Is the ground state in a magnetic field rotationally symmetric?

(a) A particle in the plane has H = −∇² − BL + B²r²/4 + v, with L its angular momentum, B = 4 and v = r⁴ − r². Let E(m) be its lowest energy with L = m. Without a field the ground state has m = 0. Prove or refute that it still has.
(b) As in (a), with v = r⁴ − 4r².

(a) For ψ = rᵐe^(imθ)f(r) with m ≥ 0, f is a radial function in 2m + 2 dimensions with V = v + B²r²/4 − mB, and E(−m) = E(m) + 2mB.

For m = 0, V = r⁴ + 3r². The state ψ = e^(−ar²/2) has ⟨rⁿ⁺²⟩/⟨rⁿ⟩ = (n + 2)/(2a), and kinetic energy a. So ⟨H⟩ = a + 2/a² + 3/a, which has a minimum near a = 2.20, and a = 2 gives E(0) ≤ 2 + 1/2 + 3/2 = 4.

For m = 1, V = r⁴ + 3r² − 4. For real W(r), integrating ‖f′ + Wf‖² by parts gives H = A†A + U, with A = d/dr + W and U = V + div W − W², where div W = W′ + 3W/r (it is enough to treat f that vanish near r = 0). As A†A ≥ 0, E(1) ≥ inf U, and a number lies under U if the difference can be written with no negative term. With W = br² + ar, U = (1 − b²)r⁴ − 2abr³ + (3 − a²)r² + 5br + 4a − 4, and inf U is largest near a = 2.04 and b = 0.230. For W = r²/6 + 25r/12,
  div W = 5r/6 + 25/3 and W² = r⁴/36 + 25r³/36 + 625r²/144
  U = 35r⁴/36 − 25r³/36 − 193r²/144 + 5r/6 + 13/3
  U − 41/10 = (r − 1)²(35r²/36 + 5r/4 + 1/12) + (5/48)(r − 6/5)² ≥ 0
so E(1) ≥ 41/10 = 4.1.

With the same W, each further unit of m adds 2W/r − B = r/3 + 1/6 to U. So the bound holds for every m ≥ 1, and the claim is true here.

Uncertified, the levels for m = 0 to 2 are 3.969, 4.322 and 4.993. The proved E(1) − E(0) ≥ 4.1 − 4 = 0.1 is 28% of the numerical difference.

(b) For m = 3, V = r⁴ − 12. The state f = e^(−ar²/2) has ⟨rⁿ⁺²⟩/⟨rⁿ⟩ = (n + 8)/(2a), and kinetic energy 4a. So ⟨H⟩ = 4a + 20/a² − 12, which has a minimum near a = 2.15, and a = 2 gives E(3) ≤ 8 + 5 − 12 = 1.

For m = 0, V = r⁴. For real W(r), integrating ‖ψ′ + Wψ‖² by parts gives H = A†A + U, with A = d/dr + W and U = V + div W − W², where div W = W′ + W/r (it is enough to treat ψ that vanish near r = 0). As A†A ≥ 0, E(0) ≥ inf U, and a number lies under U if the difference can be written with no negative term. With W = ar, U = r⁴ − a²r² + 2a, and inf U is largest near a = 1.26. For W = r,
  div W = 2 and W² = r²
  U = r⁴ − r² + 2
  U − 7/4 = r⁴ − r² + 1/4 = (r² − 1/2)² ≥ 0
so E(0) ≥ 7/4 = 1.75.

So the claim is false. Uncertified, the levels for m = 0 to 5 are 2.345, 1.394, 0.928, 0.843, 1.078 and 1.590. The proved E(0) − E(3) ≥ 1.75 − 1 = 0.75 is 50% of the numerical difference.